Weighted cluster bounds for the Kondo lattice model on a two-dimensional net with four-rings, hexagons and three sites per cell at n = 1

Spin-½ electrons move on an infinite two-dimensional lattice with sites A, B and C in each cell. Each site i also has a localized spin ½, labelled i′. Each cell's bonds, with the far end's cell offset in brackets, are of three types:
  α: A–B, B–A(1,1)
  β: B–C, C–B(1,1)
  γ: C–C(0,1)
Coordination numbers are 2 for A, and 4 for B and C.

  H = −Σ_bonds t T_ij + Σ_sites J_K S_i·S_i′,

with T_ij = Σ_σ (c†_iσ c_jσ + h.c.) and S_i the spin at i. Here t = 1 and J_K = 3. There is n = 1 electron per site, and e is the ground-state energy per site. How well do clusters of 2 to 5 sites, and stars, bound e from below?

Bounds are rounded outwards (lower ones down, upper ones up), and levels are rounded down unless marked “about”. Gaps and percentages come from the printed numbers.

Single bonds. Sharing each site's terms equally among its bonds writes H as a sum of two-site operators h.
  α, 2 per cell (1 = A, 2 = B): h = −T_12 + 1.5 S_1·S_1′ + 0.75 S_2·S_2′. With N = 0 to 4 electrons the lowest levels are 0, −1.7412, −2.4050, −1.7412 and 0.
  β, 2 per cell (1 = B, 2 = C): h = −T_12 + 0.75(S_1·S_1′ + S_2·S_2′). The levels are 0, −0.1875 − 0.125√97 ≥ −1.4187, −2.1557, −0.1875 − 0.125√97 ≥ −1.4187 and 0.
  γ, 1 per cell (1 = C, 2 = C): the same h as β.
The minima add, so e ≥ [2 × (−2.405) + 2 × (−2.1557) − 2.1557]/3 ≥ −3.7591.

Stars. Give each site its own terms and half of each of its bonds. Its neighbours then enter through a single orbital 2, with hopping ½√(Σt²).
  A: Σt² = 2 × 1², so h = −√0.5 T_12 + 3 S_1·S_1′, with lowest levels 0, −1.125 − 0.125√113 ≥ −2.4538, −2.4959, −1.125 − 0.125√113 ≥ −2.4538 and 0 for N = 0 to 4.
  B: Σt² = 4 × 1², so h = −T_12 + 3 S_1·S_1′, with lowest levels 0, −1.125 − 0.125√145 ≥ −2.6302, −2.7711, −1.125 − 0.125√145 ≥ −2.6302 and 0 for N = 0 to 4.
  C: Σt² = 4 × 1², so h = −T_12 + 3 S_1·S_1′, with lowest levels 0, −1.125 − 0.125√145 ≥ −2.6302, −2.7711, −1.125 − 0.125√145 ≥ −2.6302 and 0 for N = 0 to 4.
So e ≥ [−2.4959 − 2.7711 − 2.7711]/3 ≥ −2.6794.

Upper bounds come from trial states. Uncorrelated sites, filled at random so as to minimize just the on-site terms, have energy −2.25. A Fermi sea among frozen local spins (hardly any net spin) gives e ≤ −1.7669. Separate strips holding 4/5 of the bonds, in matrix-product states of bond dimension 120, give e ≤ −2.5482. A gap is the distance from a lower bound to −2.5482, relative to the energy −2.25 + 2.5482 = 0.2982 gained over the uncorrelated sites.

Anderson's clusters. Averaging a ground state over the lattice's symmetries keeps its energy and gives equivalent terms equal means. So if a cluster operator h has the same total coefficient, for each type of term, as one cell of H, then 3e = ⟨h⟩, which is at least the lowest level λ of h over all sectors of particle number and Sᶻ. Particle–hole symmetry makes a chemical potential unnecessary. A cluster's means refer to the lowest state of h, or to a mixture if there are several. Several clusters (I, II, …) may share h, and then their λ add. In equal sharing, each of them counts once for every symmetric copy that it has per cell. The table gives the lower bound on e when each total is shared equally, and when the shares are optimized. Sites are named by position, so B10 is site B of cell (1,0).
row | sites | shape | bonds | largest sector | equal weights | optimized | gap | seconds
(a) | B00 C00 A11; B00 C00 C01 | path; path | 1α 1β; 1β 1γ | 56 | −3.3343 | −3.1103 | 188% | 0.2
(b) | B00 C00 C01 A11 | path | 1α 1β 1γ | 346 | −3.1438 | −3.0629 | 173% | 0.1
(c) | B00 C00 C01 A11 B11 | 4-ring, one dangling site | 2α 2β 1γ | 2252 | −2.8934 | −2.8277 | 94% | 1
No row reaches the star bound.

Number the sites as listed, from 1. Row (a) has bonds α 13, β 12 in I and β 12, γ 23 in II. Its optimized weights round to
  h on I = −2 T_13 − 1.03 T_12 + 3 S_3·S_3′ + 2.99 S_1·S_1′.
  h on II = −0.97 T_12 − T_23 + 0.01 S_1·S_1′ + 2.99 S_2·S_2′ + 0.01 S_3·S_3′.
With 0, 1, 2, … electrons the lowest levels are about 0.00, −3.93, −5.90, −6.031, −5.90, −3.93, 0.00 on I; 0.00, −2.91, −3.294, −3.299, −3.294, −2.91, 0.00 on II. The proved minima give e ≥ [−6.0315 − 3.2994]/3 = −3.1103.

Row (b) has bonds α 14, β 12, γ 23. Its optimized weights round to
  h = −2 T_14 − 2 T_12 − T_23 + 3 S_4·S_4′ + 3 S_1·S_1′ + 3 S_2·S_2′.
The levels are about 0.00, −4.54, −7.41, −9.06, −9.189, −9.06, −7.41, −4.54, 0.00. The proved minimum gives e ≥ −9.1886/3 ≥ −3.0629.

Row (c) has bonds α 14 45, β 12 25, γ 23. In its certificate, h is the sum over rows of the coefficient times the average of the operators.
operators | equal share | mean at equal shares (uncertified) | optimized coefficient, rounded
S_i·S_i′ on C, total 3:
  S_2·S_2′ | 1/2 | −0.38 | 3
  S_3·S_3′ | 1/2 | −0.60 | 0
The terms that leave no choice add −2(T_14 + T_45)/2 − 2(T_12 + T_25)/2 − T_23 + 3 S_4·S_4′ + 3(S_1·S_1′ + S_5·S_5′)/2.
The levels are about 0.00, −3.47, −6.19, −7.38, −8.35, −8.483, −8.35, −7.38, −6.19, −3.47, 0.00. The proved minimum gives e ≥ −8.4831/3 = −2.8277. Equal weights let ⟨S_2·S_2′⟩ exceed ⟨S_3·S_3′⟩ by 0.22, and the optimum brings both to about −0.43.

Reweighting (c) gains 0.0657, or 19% of its gap at equal weights.

The gap 0.2795 of (c) splits among the terms of H by the difference of their uncertified means:
term | coefficient per site | mean in the bound | in the best trial state | part of the gap
T_ij on α bonds | −2/3 | 0.60133 | 0.44252 | 0.1059
T_ij on β bonds | −2/3 | 0.58045 | 0.44252 | 0.0920
T_ij on γ bonds | −1/3 | 1.11932 | 0.00000 | 0.3731
S_i·S_i′ on A | 1 | −0.61732 | −0.67586 | −0.0585
S_i·S_i′ on B | 1 | −0.61609 | −0.60652 | 0.0096
S_i·S_i′ on C | 1 | −0.43330 | −0.67586 | −0.2426

Result: −2.6794 ≤ e ≤ −2.5482, a gap of 44%. The lower bound comes from the stars, as worked above.